The hyperfine ground state of a metal ion with 11 nuclei

A spin 1/2, S₁, has H = Σ A S₁·I (model values, MHz) with 1 × ⁵⁹Co (I = 7/2, A = 50), 2 × ³¹P (I = 1/2, A = 40), 2 × ¹⁴N (I = 1, A = 24) and 6 × ¹H (I = 1/2, A = 4). Bound the lowest energy E₀.

Bounds are rounded outwards (lower ones down, upper ones up), term by term in the sums for δ. Errors come from the printed bounds.

E₀ is at least the sum of the minima of H's parts, and for spins a ≤ b a dot product lies between −a(b+1) and ab. Nucleus by nucleus, E₀ ≥ −50×(1/2)×(7/2 + 1) − 2×40×(1/2)×(1/2 + 1) − 2×24×(1/2)×(1 + 1) − 6×4×(1/2)×(1/2 + 1) = −238.5.

Call the groups' total spins S₂ to S₅. A star of bonds has no sign problem, so by Perron–Frobenius the ground state has each at its largest size, K = 7/2 for S₂, 2×1/2 = 1 for S₃, 2×1 = 2 for S₄ and 6×1/2 = 3 for S₅. Lieb–Mattis gives its total spin, S = |7/2 + 1 + 2 + 3 − 1/2| = 9. The collinear state gives E₀ ≤ −(1/2)×(50×7/2 + 40×1 + 24×2 + 4×3) = −137.5, and group by group E₀ ≥ −50×(1/2)×(7/2 + 1) − 40×(1/2)×(1 + 1) − 24×(1/2)×(2 + 1) − 4×(1/2)×(3 + 1) = −196.5.

Slice the couplings into nested layers, each with one coupling to a sum of spins S(…):
  10 S₁·S₂ ≥ −10×(1/2)×(7/2 + 1) = −22.5
  16 S₁·S(2,3) ≥ −16×(1/2)×(9/2 + 1) = −44
  20 S₁·S(2,3,4) ≥ −20×(1/2)×(13/2 + 1) = −75
  4 S₁·S(2,3,4,5) ≥ −4×(1/2)×(19/2 + 1) = −21
So E₀ ≥ −162.5.

For spin 1/2 and A > 0 the ground state has every group up and the central spin down, mixed with single flip-flops. Its energy is −ΣAK/2 − δ, where the secular equation reads δ = Σ A²K/(2ΣAK + 2δ − A). Here 2ΣAK = 550 and A²K = 50²×7/2 = 8750, 40²×1 = 1600, 24²×2 = 1152, 4²×3 = 48. The right side falls with δ, so upper and lower bounds alternate, starting from half the largest A:
  δ ≤ 25 gives δ ≥ 8750/550 + 1600/560 + 1152/576 + 48/596 ≥ 15.9 + 2.85 + 2 + 0.08 = 20.83
  δ ≥ 20.83 gives δ ≤ 8750/541.66 + 1600/551.66 + 1152/567.66 + 48/587.66 ≤ 16.16 + 2.91 + 2.03 + 0.09 = 21.19
  δ ≤ 21.19 gives δ ≥ 8750/542.38 + 1600/552.38 + 1152/568.38 + 48/588.38 ≥ 16.132 + 2.896 + 2.026 + 0.081 = 21.135
  δ ≥ 21.135 gives δ ≤ 8750/542.27 + 1600/552.27 + 1152/568.27 + 48/588.27 ≤ 16.136 + 2.898 + 2.028 + 0.082 = 21.144
So E₀ ≥ −(550/4 + 21.144) = −158.644, and E₀ ≤ −158.635.

From above, couple spins of sizes a and b to c (a ⊗ b → c), step by step. In a coupled state Sᵢ acts as gᵢS(X) (projection theorem), with g = 1 at first. Joining X to Y adds the energy G times the product S(X)·S(Y), where G = Σ A gᵢgⱼ over the bonds between them:
  Align S(2,3,4) to 13/2: g = 2/13 for spin 1, 4/13 for spin 2 and 7/13 for spin 7/2.
  S₁ with S(2,3,4), 1/2 ⊗ 13/2 → 6: product (42 − 0.75 − 48.75)/2 = −3.75, G = 50×(7/13) + 40×(2/13) + 24×(4/13) = 526/13, energy −3945/26; g scales by (0.75 − 3.75)/42 = −1/14 and 15/14.
  S(1,2,3,4) with S₅, 6 ⊗ 3 → 9: product (90 − 42 − 12)/2 = 18, G = 4×(−1/14) = −2/7, energy −36/7.
So E₀ ≤ −3945/26 − 36/7 < −156.87, with S = 9.

Diagonalizing 5 states certifies −158.6414 ≤ E₀ ≤ −158.6413 MHz. Measured from the upper end, and relative to the 21.1413 that it gains below the collinear state, the errors are 378% for nuclei, 179% for groups, 18% for layers, 0.013% for δ's lower bound on E₀ and 8.4% for the coupled state. At total Sᶻ = 9, ⟨Sᶻ⟩ ≈ −0.428 for S₁, 3.445 for S₂, 0.990 for S₃, 1.993 for S₄ and 3.000 for S₅.